16 free fermions in a polyomino of 13 squares

· · A B ·
· · C D E
· F G H I
J K L M ·

A to M are unit squares. Spinless fermions fill the lowest 16 levels λₙ of the continuum −∇² in their union, which has hard walls. Bound each level and the total energy. Do these levels obey Pólya's conjecture?

Bounds are rounded outwards (lower ones down, upper ones up), and the levels' ratios to Pólya's bound are rounded down. Gaps and percentages come from the printed bounds.

With area 13, the Li–Yau bound on the sum is 2π×16²/13 ≥ 123.7. Cutting the region into rectangles, and freeing each side that isn't entirely wall, lowers every level. A rectangle's levels are π² times the sum of (half-waves/length)² along x and y:

piece | size | hard on | levels/π²
ABCD | 2×2 | left, top | (1/4)² + (1/4)² = 1/8; (1/4)² + (3/4)² = 5/8; (3/4)² + (1/4)² = 5/8; (3/4)² + (3/4)² = 9/8; too high: (1/4)² + (5/4)² = 13/8
EI | 1×2 | right, bottom, top | (1/2)² + (1/2)² = 1/2; (1/2)² + 1 = 5/4; too high: (1/2)² + (3/2)² = 5/2
FGHKLM | 3×2 | bottom | 0 + (1/4)² = 1/16; (1/3)² + (1/4)² = 25/144; (2/3)² + (1/4)² = 73/144; 0 + (3/4)² = 9/16; (1/3)² + (3/4)² = 97/144; (2/3)² + (3/4)² = 145/144; 1 + (1/4)² = 17/16; 0 + (5/4)² = 25/16; 1 + (3/4)² = 25/16; too high: (1/3)² + (5/4)² = 241/144
J | 1×1 | left, bottom, top | (1/2)² + 1 = 5/4; too high: (3/2)² + 1 = 13/4

Hard partitions raise every level:

piece | size | levels/π²
ABCDGHLM | 2×4 | (1/2)² + (1/4)² = 5/16; (1/2)² + (1/2)² = 1/2; (1/2)² + (3/4)² = 13/16; 1 + (1/4)² = 17/16; (1/2)² + 1 = 5/4; 1 + (1/2)² = 5/4; 1 + (3/4)² = 25/16; (1/2)² + (5/4)² = 29/16; 1 + 1 = 2; (3/2)² + (1/4)² = 37/16; (1/2)² + (3/2)² = 5/2; (3/2)² + (1/2)² = 5/2; too high: 1 + (5/4)² = 41/16
EI, FK | 1×2 | 1 + (1/2)² = 5/4; 1 + 1 = 2; too high: 1 + (3/2)² = 13/4
J | 1×1 | 1 + 1 = 2; too high: 1 + 2² = 5

Crouzeix–Raviart levels μₙ on triangles of diameter at most h give 1/λₙ ≤ 1/μₙ + (0.1893h)² (Liu). This proves λ₁₈ ≥ 23, which lets the Lehmann–Goerisch method turn 17 piecewise polynomial Ritz functions into lower bounds. Level by level, there are four lower bounds and two upper ones:

n | ≥ cut | ≥ enclosing 5×4 box | ≥ Liu | ≥ Lehmann | ≤ Ritz | ≤ partitioned
1 | 0.61 | 1.01 | 2.01 | 2.03350 | 2.03352 | 3.09
2 | 1.23 | 2.19 | 3.77 | 3.80036 | 3.80038 | 4.94
3 | 1.71 | 2.86 | 5.19 | 5.24066 | 5.24068 | 8.02
4 | 4.93 | 4.04 | 6.53 | 6.59098 | 6.59100 | 10.49
5 | 5.00 | 4.16 | 7.71 | 7.79081 | 7.79084 | 12.34
6 | 5.55 | 5.94 | 9.98 | 10.12723 | 10.12729 | 12.34
7 | 6.16 | 6.02 | 10.29 | 10.40887 | 10.40892 | 12.34
8 | 6.16 | 6.93 | 11.46 | 11.58114 | 11.58119 | 12.34
9 | 6.64 | 7.13 | 12.85 | 13.04170 | 13.04177 | 15.43
10 | 9.93 | 8.78 | 13.12 | 13.29018 | 13.29025 | 17.89
11 | 10.48 | 9.10 | 14.73 | 14.95354 | 14.95363 | 19.74
12 | 11.10 | 10.26 | 16.18 | 16.43390 | 16.43405 | 19.74
13 | 12.33 | 10.48 | 17.20 | 17.46572 | 17.46634 | 19.74
14 | 12.33 | 11.44 | 18.01 | 18.35464 | 18.35526 | 19.74
15 | 15.42 | 11.86 | 19.35 | 19.73917 | 19.73922 | 22.83
16 | 15.42 | 12.33 | 20.35 | 20.73633 | 20.73813 | 24.68

Below, bracketing sums the cut and partitioned columns, and the finer Liu row and the last row sum theirs. The other rows are separate runs. Rows with a polynomial degree use Lehmann–Goerisch and Ritz, on meshes that are plain or graded towards the re-entrant corners. Liu's totals are compared with the last upper bound.

method | size | total ≥ | total ≤ | gap/upper | time
bracketing | 4 and 4 pieces | 125 | 236 | 47% | –
Liu, h = 0.50 | 294 edges | 156.7 | – | 18% | 50 ms
Liu, h = 0.13 | 4920 edges | 188.7 | – | 1.5% | 0.7 s
degree 2 | 87 functions | no bound, as Ritz value 17 is 26.33 | 207.4 | – | 8 ms
degree 3 | 208 functions | 183.7 | 192.7 | 4.7% | 30 ms
degree 3, graded | 616 functions | 189.2 | 192.1 | 1.5% | 60 ms
degree 5, graded | 2926 functions | 191.5887 | 191.5925 | 0.0020% | 0.3 s

Pólya's λₙ ≥ 4πn/13 holds for all 16: in order, the levels are at least 2.10, 1.96, 1.80, 1.70, 1.61, 1.74, 1.53, 1.49, 1.49, 1.37, 1.40, 1.41, 1.38, 1.35, 1.36, 1.34 times as high. Summed, it would give 131.4, or 69% of the last upper bound.